An entropy bound for a polygonal well

(a) A particle in the plane has H = −∇² + N² (ħ²/2m = 1), where N = max[|−3x|, |−2x − 2y|, |2x − 2y|]. Enclose its lowest energy E₀.
(b) As in (a), with N = max[|−4x|, |−2x − 2y|, |2x − 2y|].

Bounds are rounded outwards (lower ones down, upper ones up). Percentage gaps come from the rounded numbers as printed.

(a) Cut the polygon N ≤ 1 into triangles from the origin, which come in opposite pairs. Half of the polygon's sides are
  −3x = 1 from (−1/3, 1/6) to (−1/3, −1/6): area 1/18, |∇N|² = 9
  −2x − 2y = 1 from (−1/3, −1/6) to (0, −1/2): area 1/12, |∇N|² = 8
  2x − 2y = 1 from (0, −1/2) to (1/3, −1/6): area 1/12, |∇N|² = 8
So its area is A = 2(1/18 + 1/12 + 1/12) = 4/9, and |∇N|² has the mean μ = 2(1/2 + 2/3 + 2/3)/(4/9) = 33/4.

The logarithmic Sobolev inequality and Gibbs's principle give βE₀ ≥ 2 + ln(πβ/Z) for every β > 0, where Z = ∫exp(−βN²) = A/β. The best β makes the right side 2. The logarithmic Sobolev bound is E₀ ≥ 2√(π/A) = 2√(9π/4) = 3√π > 5.31.

A maximum exceeds an average, so N² ≥ (1/5)(−3x)² + (2/5)(−2x − 2y)² + (2/5)(2x − 2y)² = 5x² + 16y²/5. With that oscillator's matrix M, E₀ ≥ √(tr M + 2√det M) = √(41/5 + 2√16) = 9√5/5 > 4.02, which is worse.

The state exp(−aN²/2) has the energy μa + 1/a. The best width of the trial state gives E₀ ≤ 2√μ = 2√(33/4) = √33 < 5.75.

So 5.31 ≤ E₀ ≤ 5.75, a gap of 7.7% of the upper bound. A grid gives about 5.38 (uncertified).

(b) Half of the polygon's sides are
  −4x = 1 from (−1/4, 1/4) to (−1/4, −1/4): area 1/16, |∇N|² = 16
  −2x − 2y = 1 from (−1/4, −1/4) to (0, −1/2): area 1/16, |∇N|² = 8
  2x − 2y = 1 from (0, −1/2) to (1/4, −1/4): area 1/16, |∇N|² = 8
So its area is A = 2(1/16 + 1/16 + 1/16) = 3/8, and |∇N|² has the mean μ = 2(1 + 1/2 + 1/2)/(3/8) = 32/3.

The logarithmic Sobolev bound is E₀ ≥ 2√(π/A) = 2√(8π/3) = 4√6·√π/3 > 5.78.

A maximum exceeds an average, so N² ≥ (2/3)(−4x)² + (1/6)(−2x − 2y)² + (1/6)(2x − 2y)² = 12x² + 4y²/3. With that oscillator's matrix M, E₀ ≥ √(tr M + 2√det M) = √(40/3 + 2√16) = 8√3/3 > 4.61, which is worse.

The best width of the trial state gives E₀ ≤ 2√μ = 2√(32/3) = 8√6/3 < 6.54.

So 5.78 ≤ E₀ ≤ 6.54, a gap of 12% of the upper bound. A grid gives about 6.03 (uncertified).